Five quantum particles joined as a network of 7 bonds: bounds from springs

Five distinguishable particles of mass 1, except that number 1 has mass 2, move in the three-dimensional continuum at zero total momentum. They are bonded along 15, 23, 24, 25, 34, 35, 45, and H = Σpᵢ²/2mᵢ + Σ_bonds v(r), with ħ = 1. Bound the ground-state energy E for v = ln r and v = r.

Bounds are rounded outwards (lower ones down, upper ones up), and the constants in their formulas in the safe direction; error margins can move even an exact value by one in its last digit. Percentages come from the printed numbers.

If the kinetic energy is at least Σap², with each p conjugate to its bond, then E is at least the sum of the lowest levels e(a) of ap² + v. The naive split divides each particle's 1/2m equally among its bonds. Any springs kr²/2 on the bonds give a split that wastes nothing: if their ground state has ⟨r²⟩ = (3/2)D on a bond, then a = kD²/2 and p = Σₗ⟨rₗ·r⟩pₗ/⟨r²⟩ (optimized Hall–Post). In the tables D, a and e are rounded down in turn, and sums count each bond of a row. For k = 1 the normal modes' z = ω² solve (z − 4)²(2z² − 11z + 6) = 0, and are 0.614, 4, 4, 4.89, so Σω = ΣD ≈ 6.99.
bonds | naive a | D | a
15 | 1/4 + 1/8 = 3/8 | 1.079505 | 0.582665
23, 24, 34 | 1/6 + 1/6 = 1/3 | 0.999999 | 0.499999
25, 35, 45 | 1/6 + 1/8 = 7/24 | 0.971501 | 0.471907

For v = ln r, scaling gives e(a) ≥ 1.04433 + (ln a)/2. The best springs obey k ∝ 1/D, solved by iteration (0.05 s) and rounded.
bond | naive e | e at k = 1 | tuned k | D | a | e
15 | 0.5539 | 0.77425 | 0.84 | 1.16717 | 0.57216 | 0.76516
23 (×3) | 0.4950 | 0.69775 | 0.97 | 1.01144 | 0.49616 | 0.69390
25 (×3) | 0.4282 | 0.66884 | 1 | 0.97843 | 0.47866 | 0.67594
Summing over bonds gives E ≥ 3.3235 (naive), 4.87402 (k = 1) and 4.87468 (tuned k). Parabolas α + 0.463 kr²/2 that touch v lie above it, so envelope theory gives Σα + (3/2)Σω ≤ −0.6720 + 10.2886 × √0.463, and E ≤ 6.3288. A Gaussian with variances sD has ⟨H⟩ ≤ 2.5722/s + 3.5 ln s + 2.6154, so E ≤ 5.0374 at s = 0.735. Write it as exp(−ρ²/4s). Any function of this hyperradius ρ sees at most −0.85740∇² + 7 ln ρ − 5.7820 in 12 dimensions, the operator that reproduces those terms, so E ≤ 4.9899. A sum of 50 Gaussians reaches 4.9400 (7.4 s).
Thus 4.87468 ≤ E ≤ 4.9400. Relative to ⟨T⟩ = 3.5, the three splits fall short by 46%, 1.9% and 1.9%, and the envelope misses by 40%. Tuning the springs closes 1% of the gap left at k = 1.

For v = r, scaling gives e(a) ≥ 2.3381 a^(1/3). The best springs obey k ∝ 1/√D, solved by iteration (0.04 s) and rounded.
bond | naive e | e at k = 1 | tuned k | D | a | e
15 | 1.686 | 1.952852 | 0.94 | 1.109853 | 0.578933 | 1.948673
23 (×3) | 1.621 | 1.855749 | 0.98 | 1.007585 | 0.497461 | 1.852604
25 (×3) | 1.550 | 1.820323 | 1 | 0.975166 | 0.475474 | 1.824898
Summing over bonds gives E ≥ 11.199 (naive), 12.981068 (k = 1) and 12.981179 (tuned k). Parabolas α + 0.777 kr²/2 that touch v lie above it, so envelope theory gives Σα + (3/2)Σω ≤ 4.585 + 10.397 × √0.777, and E ≤ 13.750. A Gaussian with variances sD has ⟨H⟩ ≤ 2.59915/s + 11.2141 √s, so E ≤ 13.019 at s = 0.599. Functions of its hyperradius see at most −0.866384∇² + 3.30531 ρ in 12 dimensions, so E ≤ 13.007. A sum of 50 Gaussians reaches 12.996 (2.1 s).
Thus 12.981179 ≤ E ≤ 12.996. Relative to the best upper bound, the three splits fall short by 14%, 0.11% and 0.11%, and the envelope misses by 5.8%. Tuning the springs closes under 1% of the gap left at k = 1.